Choosing N-representability conditions beyond P, Q and G: 7 electrons in 6 orbitals of the radical C[As]C with its C1–As–C3–H7 dihedral at 150°

The radical C₂H₆As (SMILES C[As]C, with its heavy atoms numbered from the left), turned about its As–C3 bond so that the dihedral C1–As–C3–H7 is 150° (from 60°). Bond lengths in Å: C1–As 1.98; As–C3 1.97. We keep 7 electrons in 6 delocalized ROHF/def2-SVP orbitals of the doublet, named by their main parts, and freeze the other 44. Filled in the mean field: 1 = σ(C1–As) + σ(As–C3) + sp(As), 2 = σ(C1–As) − σ(As–C3), 3 = σ(C1–As) + σ(As–C3) − sp(As). Half filled: 4 = p(As). Empty: 5 = σ*(C1–As) + σ*(As–C3), 6 = σ*(C1–As) − σ*(As–C3).

H = Σ h_pq E_pq + ½ Σ (pq|rs)(E_pq E_rs − δ_qr E_ps), where E_pq = a_p†a_q + b_p†b_q, and a and b annihilate up and down electrons. Our bounds are for this finite model, defined by these rounded integrals, with h_pq = h_qp, (pq|rs) = (qp|rs) = (rs|pq) and all others zero. All energies are in millihartree.
h11 = −2904, h22 = −2544, h33 = −2400, h44 = −2241, h55 = −1992, h66 = −2001, h13 = −12, h14 = 1, h16 = 245, h25 = 123, h34 = −1, h36 = 15
(11|11) = 432, (11|22) = 402, (11|33) = 364, (11|44) = 363, (11|55) = 366, (11|66) = 393, (22|22) = 420, (22|33) = 329, (22|44) = 311, (22|55) = 364, (22|66) = 387, (33|33) = 389, (33|44) = 342, (33|55) = 341, (33|66) = 331, (44|44) = 382, (44|55) = 317, (44|66) = 317, (55|55) = 360, (55|66) = 346, (66|66) = 397
(12|12) = 117, (13|13) = 73, (14|14) = 57, (15|15) = 42, (16|16) = 59, (23|23) = 45, (24|24) = 11, (25|25) = 69, (26|26) = 62, (34|34) = 36, (35|35) = 56, (36|36) = 42, (45|45) = 15, (46|46) = 22, (56|56) = 68
(11|13) = 20, (11|16) = −55, (11|25) = −16, (11|36) = 3, (22|13) = 50, (22|16) = −12, (22|25) = 24, (22|36) = 37, (33|13) = −38, (33|16) = −18, (33|25) = −29, (33|36) = −27, (44|13) = −33, (44|14) = −1, (44|16) = −54, (44|25) = −45, (44|34) = 1, (44|36) = −19, (55|13) = −2, (55|16) = −10, (55|25) = −10, (55|36) = 13, (66|13) = 44, (66|16) = −27, (66|25) = 27, (66|36) = 24
(12|15) = −5, (12|23) = 53, (12|26) = 53, (12|35) = 65, (12|56) = 74, (13|16) = 4, (13|25) = 52, (13|36) = 37, (14|34) = −32, (14|46) = −28, (15|23) = 26, (15|26) = 30, (15|35) = −8, (15|56) = 19, (16|25) = 38, (16|36) = 23, (23|26) = 42, (23|35) = 22, (23|56) = 48, (24|45) = −11, (25|36) = 40, (26|35) = 40, (26|56) = 54, (34|46) = 5, (35|56) = 41

How cheaply can we bound the energy E of the lowest doublet to within 0.7? The variational 2-RDM (two-electron reduced density matrix) lower bound, or bootstrap, is a semidefinite program. Its unknowns are the one- and two-body moments (expectation values), and it minimizes ⟨H⟩ under conditions that the true state meets. The moments that it finds, the minimizer, need not be those of any state. They can be taken real, and averaged over spin rotations and the changes of orbitals' signs that leave H unchanged. For an open shell, averaging over rotations makes the program smaller but the bound weaker. We start with the sum rules ⟨N⟩ = 7, ⟨E_pq N⟩ = 7⟨E_pq⟩ and ⟨S²⟩ = ¾, and with ⟨O†O⟩ ≥ 0 for every O that removes two electrons (the P condition), adds two (Q) or moves one (G). At each step we try further conditions, going on to larger ones, up to a limit, if none gains much. We shortlist them by their results, and from that list keep the cheapest that meets the target, or else the cheapest that gains at least half as much as the best.

For orbital 1, say, α1 = a1†a1, β1 = b1†b1, α1′ = 1 − α1, n1 = E11, m1 = 2 − n1, q1 = n1 − 1, S1 is its spin, and z1, s1 and d1 project on zero, single and double occupation. A configuration lists the number of electrons in each orbital. The upper bound comes from a truncated configuration-interaction (CI) trial state, here CI in the configurations 222100, 211111, 202120, 220120, 112111, 202102, 122101, 220102, 212110, 022102, 121102 and 022120, at −10886.57. Its main configurations, with their weights rounded down, are 222100 97.3%, 211111 0.66%, 202120 0.40%, 220120 0.31%, 112111 0.28%, 202102 0.25%. We build several such states with the help of full CI, which is affordable here, and pick one with a small error. Full CI also guides the search, by showing how much is left to gain. Numbers are computed in floating point unless they are called proved. Proved bounds are rounded outwards. Unproved energies and gains can be off by 1 in their last digit, as we round them so that they add up. Working uses the printed numbers, an expectation value given without working uses the unrounded moments, and a 0 may be a small number rounded.

Step 1. P, Q and G give −10892.20, which leaves a gap of 5.63. We show a few of the moments, rounded, in units of 10⁻⁴. We mostly pick ones that differ a lot from the trial state's, or that a test below depends on.
moment | meaning | trial state | minimizer
q4 | excess electrons in p(As) | 0 | 72
s4 | p(As) singly occupied | 10000 | 9922
z1 | orbital 1 empty | 15 | 55
S1·S4 | spin correlation of orbital 1 and p(As) | −11 | −36
S2·S4 | spin correlation of orbital 2 and p(As) | −8 | 34
S4·S5 | spin correlation of p(As) and orbital 5 | −5 | 33
E61 | an electron from orbital 1 to orbital 6 | −70 | −59
Against the trial state, the minimizer changes the terms of H that move no electrons by +6.0. Among the others, it saves most on moving an electron from orbital 1 to orbital 6 (−2.9), then a pair from orbital 1 to orbital 6 (−1.6), then a pair from orbital 1 to orbital 5 (−1.2).

Erdahl's T1 condition is ⟨O†O + OO†⟩ ≥ 0 for any sum O of products of three annihilators. The three-body terms cancel. T2 is like T1, but for products of a creator followed by two annihilators. The negative eigenvalues of the whole T1 matrix, over spin orbitals, add up to −952 in those units, with most weight on products of the orbitals 126 (16%), 345 (12%), 246 (9%) and 156 (6%). Those of T2 add up to −4615, led by 3†16 (4%), 1†14 (4%), 5†16 (3%) and 1†16 (3%).

To find the numbered tests, we scan thousands of simple inequalities at the minimizer, and pick a few that it breaks, favouring short ones with a large estimated gain. For contrast, we sometimes add one that it meets.

(1) While p(As) holds one electron, the other orbitals have spin 0 or 1, to make ½ in all. Then S4·S = ½(S² + S4² − (S − S4)²) is ¾ or −¼. So S4·S ≤ ¾ s4.
⟨S4·S⟩ = ⟨¾ s4 + S1·S4 + S2·S4 + S3·S4 + S4·S5 + S4·S6⟩ = ¾(9922) + (−36) + 34 + 14 + 33 + (−18) = 7468.5
⟨¾ s4 − S4·S⟩ = ¾(9922) − 7468.5 = −27, which is impossible. The trial state gives 32. Mixing in 27/59 ≈ 46% of the trial state would repair it, so alone it can close at most that much of the gap.

(2) The spin of orbital 1 can't pair fully with orbital 2 and p(As) at once. They have spin j ≤ 1, and its product with a spin ½ is at least −(j + 1)/2. So S1·(S2 + S4) ≥ −s1.
⟨s1 + S1·S2 + S1·S4⟩ = 28 + (−27) + (−36) = −35, which is impossible. The trial state gives 24.5.

T2′ extends T2 by letting each of its two squares add its own single annihilators, on any of the same orbitals, to O. Braces limit O to some orbitals. Three sets in braces give the orbitals for each of O's three factors. Doublet or quartet limits O to that spin. We can ask that a few orbitals have a positive reduced density matrix, with only the electron numbers and spins that the other orbitals can complete. Its higher moments are new unknowns, shared with any other condition on those orbitals.
A condition's cost is its number of Lagrange multipliers: one for an equation or inequality, and r(r + 1)/2 for each spin block with r rows, which makes 2034 for P, Q and G. Its least eigenvalue is that of its matrix at the current minimizer, in the moments' units, with a row for each distinct product of operators. Its gain is the rise in the bound when we add it and solve again. A density matrix has a row for each allowed state. Higher moments are chosen to make the least eigenvalue as large as possible, even where kept conditions share them.
To search for good orbitals for a type of condition, we estimate the gains of many choices, solve with up to three of the most promising, and list the best. Other candidates may just take the orbitals of a numbered test. In all we solve with 15 conditions, and list 8.
condition | cost | least eigenvalue | gain
(1) alone | 1 | – | 0.16
(2) for every choice of orbitals | 60 | – | 0.11
density matrix of {1,2,4} | 104 | −1.6 | 0.12
T1 on {1,2,3,6} | 220 | −18 | 0.32
quartet T2 on {1,3,4,6} | 300 | −39 | 0.65
density matrices of {1,3,4}, {1,4,6} and {2,4,5} | 312 | −5.6 | 0.99
T2 on {1,5,6}†{4}{1,3,5,6} | 378 | −55 | 0.92
T2′ on {1,5,6}†{4}{1,5,6} | 396 | −53 | 0.77
We keep quartet T2 on {1,3,4,6}, and the gap falls to 4.98.

Step 2. The unit is now 10⁻⁵.
moment | meaning | trial state | minimizer
q4 | excess electrons in p(As) | 0 | 840
s4 | p(As) singly occupied | 100000 | 99146
m3n5 | holes in orbital 3 times electrons in orbital 5 | 1908 | 3226
n5n6 | electrons in orbital 5 times electrons in orbital 6 | 950 | 1690
E61 | an electron from orbital 1 to orbital 6 | −698 | −784

The negative eigenvalues of T1 add up to −8726, led by 126 (14%), 345 (12%), 246 (9%) and 235 (6%). Those of T2 add up to −39249, led by 5†26 (4%), 5†16 (4%), 3†16 (3%) and 4†26 (3%).

(3) X = α1′ + α2′ + α3′ − α5 − α6 takes integer values, so X(X − 1) ≥ 0.
⟨½X(X − 1)⟩ = ⟨α5 + α6 + α1′α2′ + α1′α3′ − α1′α5 − α1′α6 + α2′α3′ − α2′α5 − α2′α6 − α3′α5 − α3′α6 + α5α6⟩ = 1598 + 1193 + 22 + 231 − 209 − 480 + 206 − 954 − 697 − 802 − 434 + 246 = −80, which is impossible. The trial state gives 106. So alone it can close at most 80/186 ≈ 43% of the gap.

(4) This tests the amplitude for moving a pair from orbital 5 to orbital 6 with the T2 operators u = b5†a1a6, v = b6†a1a5 and w = b5†a3a6, writing (u,v) for ⟨u†v + vu†⟩.
(u,u) = ⟨α1β5′α6 + α1′β5α6′⟩ = ⟨α6 + α1′β5 − α1′α6 − β5α6⟩ = 1193 + 251 − 480 − 599 = 365
(v,v) = ⟨α1α5β6′ + α1′α5′β6⟩ = ⟨α5 − α1′α5 + α1′β6 − α5β6⟩ = 1598 − 209 + 478 − 599 = 1268
(w,w) = ⟨α3β5′α6 + α3′β5α6′⟩ = ⟨α6 + α3′β5 − α3′α6 − β5α6⟩ = 1193 + 811 − 434 − 599 = 971
(u,v) = ⟨−a6†b6†b5a5⟩ = −765
(u,w) = ⟨−a3†a1β5 + a3†a1α6⟩ = −91 + (−316) = −407
(v,w) = 0
For O = 3u + 2v + w, (O,O) = 9(365) + 4(1268) + 971 + 12(−765) + 6(−407) + 4(0) = −2294, which is impossible. The trial state gives 1654. So alone it can close at most 2294/3948 ≈ 58% of the gap.

We solve with 15 conditions, and list 9.
condition | cost | least eigenvalue | gain
(3) alone | 1 | – | 0.09
(4) alone | 1 | – | 0.22
T2 on {5,6}†{6}{1,2,3} | 99 | −226 | 0.29
T2′ on {5,6}†{1}{5,6} | 115 | −135 | 0.13
T2 on {5,6}†{1,3}{5,6} | 172 | −259 | 0.40
quartet T2 on {1,3,5,6} | 300 | −221 | 0.45
density matrices of {1,4,6}, {1,5,6} and {2,4,5} | 312 | −44 | 0.62
density matrices of {1,3,4}, {1,4,6} and {2,4,5} | 312 | −44 | 0.49
T1 on {1,2}{3,5,6}{2,3,5,6} | 423 | −281 | 1.42
We keep T1 on {1,2}{3,5,6}{2,3,5,6}, and the gap falls to 3.56.

Step 3. The unit is now 10⁻⁴.
moment | meaning | trial state | minimizer
d5 | orbital 5 doubly occupied | 76 | 107
S2·S4 | spin correlation of orbital 2 and p(As) | −8 | −87
S3·S4 | spin correlation of orbital 3 and p(As) | −1 | 38
S4·S5 | spin correlation of p(As) and orbital 5 | −5 | 44
E61 | an electron from orbital 1 to orbital 6 | −70 | −88

The negative eigenvalues of T1 add up to −553, led by 345 (15%), 245 (13%), 246 (13%) and 346 (10%). Those of T2 add up to −2492, led by 2†24 (5%), 5†45 (5%), 5†46 (4%) and 6†45 (3%).

(5) W = S5·S6 − S4·S5 vanishes unless orbital 5 has an unpaired electron. If only orbital 6 has one too, W ≥ −¾, and if only 4 has, W ≥ −¼. If both have, W is 0 in the quartet and ±½√3 in the doublets. So, rounding down, W ≥ −⅞ s5.
⟨⅞ s5 + S5·S6 − S4·S5⟩ = ⅞(101) + (−74) − 44 ≈ −29.6, which is impossible. The trial state gives 28.7.

(6) The spin of p(As) can couple to orbital 3 only while that holds one electron, and S3·S4 is −¾ in a singlet and ¼ in a triplet. So S3·S4 ≤ ¼ s3.
⟨¼ s3 − S3·S4⟩ = ¼(75) − 38 = −19.25, which is impossible. The trial state gives 19.5. So alone it can close at most 19.25/38.75 ≈ 50% of the gap.

We solve with 14 conditions, and list 8.
condition | cost | least eigenvalue | gain
(6) alone | 1 | – | 0.01
(6) for every choice of orbitals | 30 | – | 0.02
T1 on {4}{5,6}{1,2,3} | 99 | −36 | 0.07
density matrix of {4,5,6} | 104 | −4.3 | 0.08
quartet T2 on {1,4,5,6} | 300 | −11 | 0.25
density matrices of {1,4,6}, {2,4,5} and {4,5,6} | 312 | −6.1 | 0.24
T2 on {1,5,6}†{4}{1,2,5,6} | 378 | −81 | 0.80
T2′ on {1,5,6}†{4}{1,5,6} | 396 | −73 | 0.52
We keep T2 on {1,5,6}†{4}{1,2,5,6}, and the gap falls to 2.76.

Step 4.
moment | meaning | trial state | minimizer
s4 | p(As) singly occupied | 10000 | 9956
m2m3 | holes in orbital 2 times holes in orbital 3 | 66 | 107
S3·S4 | spin correlation of orbital 3 and p(As) | −1 | 35
E32² | a pair from orbital 2 to orbital 3 | 108 | 131
E53² | a pair from orbital 3 to orbital 5 | −1102 | −1312
Against the trial state, the minimizer changes the terms of H that move no electrons by +3.75. Among the others, it saves most on moving a pair from orbital 3 to orbital 5 (−1.17), then an electron from orbital 1 to orbital 6 (−1.13), then two electrons from orbitals 1 and 2 to orbitals 5 and 6 (−0.90).

The negative eigenvalues of T1 add up to −294, led by 345 (11%), 346 (10%), 166 (7%) and 246 (6%). Those of T2 add up to −1516, led by 5†26 (4%), 5†16 (4%), 2†35 (3%) and 1†35 (3%).

(7) An orbital that is empty or doubly occupied acts as a spin ½ (Anderson's pseudospin), which adding a pair flips. W = ¼[(n2 − 1)(n3 − 1) + (E23² + E32²)] is a product of the pseudospins of orbitals 2 and 3. It is ¼ or −¾ if neither is singly occupied, and otherwise 0. So W ≤ ¼(1 − s2).
⟨¼(1 − s2) − W⟩ = ⟨¼ m3 + ½ z2 − ¼ m2m3 − ½ E32²⟩ = ¼(197) + ½(77) − ¼(107) − ½(131) = −4.5, which is impossible. The trial state gives 3.5. So alone it can close at most 4.5/8 ≈ 56% of the gap.

(8) W = 2 S2·S3 − 3 S3·S4 vanishes unless orbital 3 has an unpaired electron. If only orbital 2 has one too, W ≥ −3/2, and if only 4 has, W ≥ −¾. If both have, W is −¼ in the quartet and ¼ ± ½√19 in the doublets. So, rounding down, W ≥ −2 s3.
⟨2 s3 + 2 S2·S3 − 3 S3·S4⟩ = 2(76) + 2(−48) − 3(35) = −49, which is impossible. The trial state gives 53.

We solve with 32 conditions, and list 12. From a long list like this one we also drop some at random, but never the best of all.
condition | cost | least eigenvalue | gain
(7) alone | 1 | – | 0.00
(7) for every choice of orbitals | 30 | – | 0.00
density matrix of {2,3,4} | 104 | −2.2 | 0.03
(8) for every choice of orbitals | 120 | – | 0.00
T1 on {2,5}{3,4}{4,6} | 126 | −17 | 0.05
T1 on {1,2,3,6} | 220 | −11 | 0.06
density matrices of {1,2,3}, {1,3,6} and {2,3,4} | 312 | −2.2 | 0.19
density matrix of {1,2,5,6} | 846 | −0.51 | 0.91
T1 on {1,2,3,5,6} | 875 | −13 | 0.37
T2 on {5,6}†{1,5,6}{2,3,5,6} | 991 | −13 | 0.20
T2 on {3,5,6}†{1,5,6}{1,2,3,5,6} | 2394 | −17 | 0.36
all of T1 | 2695 | −28 | 0.78
We keep the density matrix of {1,2,5,6}, and the gap falls to 1.85.

Step 5.
moment | meaning | trial state | minimizer
s4 | p(As) singly occupied | 10000 | 9934
z3 | orbital 3 empty | 45 | 59
S3·S4 | spin correlation of orbital 3 and p(As) | −1 | 36
E52² | a pair from orbital 2 to orbital 5 | −1255 | −1381
E53² | a pair from orbital 3 to orbital 5 | −1102 | −1216

The negative eigenvalues of T1 add up to −276, led by 356 (22%), 345 (12%), 346 (12%) and 246 (7%). Those of T2 add up to −1193, led by 1†35 (5%), 3†34 (5%), 2†35 (5%) and 3†35 (4%).

(9) This tests the spins and occupations of orbitals 2, 3 and 4 with the T2 operators u = b3†a3b4, v = b2†a2b4 and w = b1†a1b4.
(u,u) = ⟨α3β3′β4 + α3′β3β4′⟩ = ⟨α3′ − α3′β3′ − α3′β4 + β3′β4⟩ = 90 − 59 − 65 + 41 = 7
(v,v) = ⟨α2β2′β4 + α2′β2β4′⟩ = ⟨α2′ − α2′β2′ − α2′β4 + β2′β4⟩ = 141 − 91 − 76 + 82 = 56
(w,w) = ⟨α1β1′β4 + α1′β1β4′⟩ = ⟨α1′ − α1′β1′ − α1′β4 + β1′β4⟩ = 50 − 18 − 33 + 39 = 38
(u,v) = ⟨−a2†b3†b2a3⟩ = −31
(u,w) = ⟨−a1†b3†b1a3⟩ = −3
(v,w) = ⟨−a1†b2†b1a2⟩ = −17
For O = 3u + 2v + w, (O,O) = 9(7) + 4(56) + 38 + 12(−31) + 6(−3) + 4(−17) = −133, which is impossible. The trial state gives 136. So alone it can close at most 133/269 ≈ 49% of the gap.

We solve with 9 conditions, and list 6.
condition | cost | least eigenvalue | gain
(9) alone | 1 | – | 0.03
T1 on {3,4,5,6} | 220 | −8.2 | 0.02
density matrix of {1,2,3,4} | 846 | −0.93 | 0.20
density matrices of {1,2,3,6} and {2,3,4,5} | 1692 | −0.91 | 0.50
T2 on {1,2,3}†{2,3}{1,2,3,4,5,6} | 2208 | −30 | 0.22
all of T1 | 2695 | −30 | 0.64
We keep the density matrices of {1,2,3,6} and {2,3,4,5}, and the gap falls to 1.35.

Step 6. The unit is now 10⁻⁵.
moment | meaning | trial state | minimizer
q4 | excess electrons in p(As) | 0 | 96
s4 | p(As) singly occupied | 100000 | 99784
S3·S4 | spin correlation of orbital 3 and p(As) | −7 | 79
E52² | a pair from orbital 2 to orbital 5 | −12553 | −13534
E61E52 | electrons from orbital 1 to orbital 6 and from orbital 2 to orbital 5 | −5972 | −7177

The negative eigenvalues of T1 add up to −1140, led by 246 (9%), 356 (9%), 156 (6%) and 255 (6%). Those of T2 add up to −4035, led by 6†46 (5%), 5†45 (3%), 2†35 (3%) and 5†46 (3%).

(10) Let T = S4 + S5 + S6, the spin of orbitals 4, 5 and 6, and R = S − T. They must couple to spin ½, so T·S = ½(S² + T² − R²) is 0 if T² = 0, and otherwise has these ranges: T² = ¾, −¼ to ¾; T² = 2, −½ to 1; T² = 15/4, −¾ to 5/4. So T² − T·S ≥ 0.
⟨T·R⟩ = ⟨S1·S4 + S2·S4 + S3·S4 + S1·S5 + S2·S5 + S3·S5 + S1·S6 + S2·S6 + S3·S6⟩ = −81 + (−97) + 79 + 29 + (−7) + 15 + (−10) + 27 + 2 = −43
With T·S = T² + T·R, ⟨T² − T·S⟩ = ⟨−T·R⟩ = 43, so it holds. The trial state gives 129.

We solve with 17 conditions, and list 10.
condition | cost | least eigenvalue | gain
quartet T2 on {1,4,5,6} | 300 | −9.5 | 0.00
density matrices of {1,2,4}, {1,3,4}, {1,4,6} and {3,4,6} | 416 | −4.4 | 0.01
density matrix of {1,3,4,6} | 846 | −3.3 | 0.22
T1 on {1,2,3,5,6} | 875 | −49 | 0.28
T2 on {1,2,3,5,6}†{4}{1,2,3,5,6} | 1600 | −99 | 0.25
all of T1 | 2695 | −113 | 0.32
quartet T2 on {1,2,3,5,6}†{1,3,4,5,6}{2,3,4,5,6} | 2850 | −32 | 0.06
T2′ on {1,3,4,6} | 2928 | −97 | 0.07
quartet T2 | 4095 | −55 | 0.09
T2 on {1,2,3,5,6} | 9150 | −77 | 0.33
We keep the density matrix of {1,3,4,6}, and the gap falls to 1.13.

Step 7. The unit is now 10⁻⁴.
moment | meaning | trial state | minimizer
m2 | holes in orbital 2 | 240 | 264
s4 | p(As) singly occupied | 10000 | 9988
S3·S4 | spin correlation of orbital 3 and p(As) | −1 | 9
E52² | a pair from orbital 2 to orbital 5 | −1255 | −1344
E61E52 | electrons from orbital 1 to orbital 6 and from orbital 2 to orbital 5 | −597 | −712
Against the trial state, the minimizer changes the terms of H that move no electrons by +2.44. Among the others, it saves most on moving a pair from orbital 2 to orbital 5 (−0.62), then two electrons from orbitals 1 and 2 to orbitals 5 and 6 (−0.53), then an electron from orbital 2 to orbital 5 (−0.36).

The negative eigenvalues of T2 add up to −198, led by 2†35 (8%), 2†24 (4%), 5†45 (4%) and 6†46 (4%).

condition | cost | least eigenvalue | gain
density matrices of {1,2,4}, {1,3,5}, {1,4,5} and {2,4,6} | 416 | 0.05 | 0.00
quartet T2 | 4095 | −2.9 | 0.09
T2 on {1,2,3,5,6} | 9150 | −8.1 | 0.37
T2 on {1,2,3,5,6}†{1,2,3,4}{1,2,3,5,6} | 14575 | −9.4 | 0.42
We keep T2 on {1,2,3,5,6}, and the gap falls to 0.76.

Step 8.
moment | meaning | trial state | minimizer
s4 | p(As) singly occupied | 10000 | 9989
S2·S4 | spin correlation of orbital 2 and p(As) | −8 | −17
S3·S4 | spin correlation of orbital 3 and p(As) | −1 | 10
E52² | a pair from orbital 2 to orbital 5 | −1255 | −1308
E62E53 | electrons from orbital 2 to orbital 6 and from orbital 3 to orbital 5 | −829 | −861

The negative eigenvalues of T1 add up to −30, led by 245 (12%), 346 (12%), 246 (12%) and 256 (11%). Those of T2 add up to −114, led by 5†45 (9%), 2†24 (8%), 6†46 (8%) and 3†34 (5%).

condition | cost | least eigenvalue | gain
all of T1 | 2695 | −5.5 | 0.06
quartet T2 | 4095 | −2.7 | 0.06
T2 on {1,2,3,5,6}†{1,2,3,4}{1,2,3,5,6} | 14575 | −11 | 0.13
We keep all of T1, and the gap falls to 0.70.

These eight additions cost 16330, and meet the target, to these digits. Leaving out each addition in turn would lose 0.00, 0.00, 0.01, 0.09, 0.07, 0.24, 0.07 and 0.06. For comparison, P, Q and G would leave 2.41 with all of T1 at a cost of 2695, or 0.47 with all of T2′ at a cost of 30201.

For the member of the multiplet with Sz = S, which S₊ annihilates, instead of the average over rotations, P, Q and G alone would cost 5772 and leave an energy gap of 2.30.

For the conditions that we kept, the Lagrange multipliers write H as a constant plus terms with nonnegative expectation values (a sum-of-squares certificate, too long to print). Rounding them and the trial state, checking in exact arithmetic and rounding the result outwards proves −10887.27 ≤ E ≤ −10886.56. Strictly, that window is slightly wider than the target.
Evaluating the certificate in the trial state shows where the remaining gap is, rounded so as to add up: 0.06 in Q, 0.30 in G, 0.03 in T2 on {1,5,6}†{4}{1,2,5,6}, 0.04 in the density matrix of {1,2,5,6}, 0.04 in the density matrices of {1,2,3,6} and {2,3,4,5}, 0.03 in the density matrix of {1,3,4,6}, 0.11 in T2 on {1,2,3,5,6} and 0.09 in all of T1. The other conditions have under 0.01 each. Full CI gives −10887.00, so 0.43 of the gap is the trial state's own error.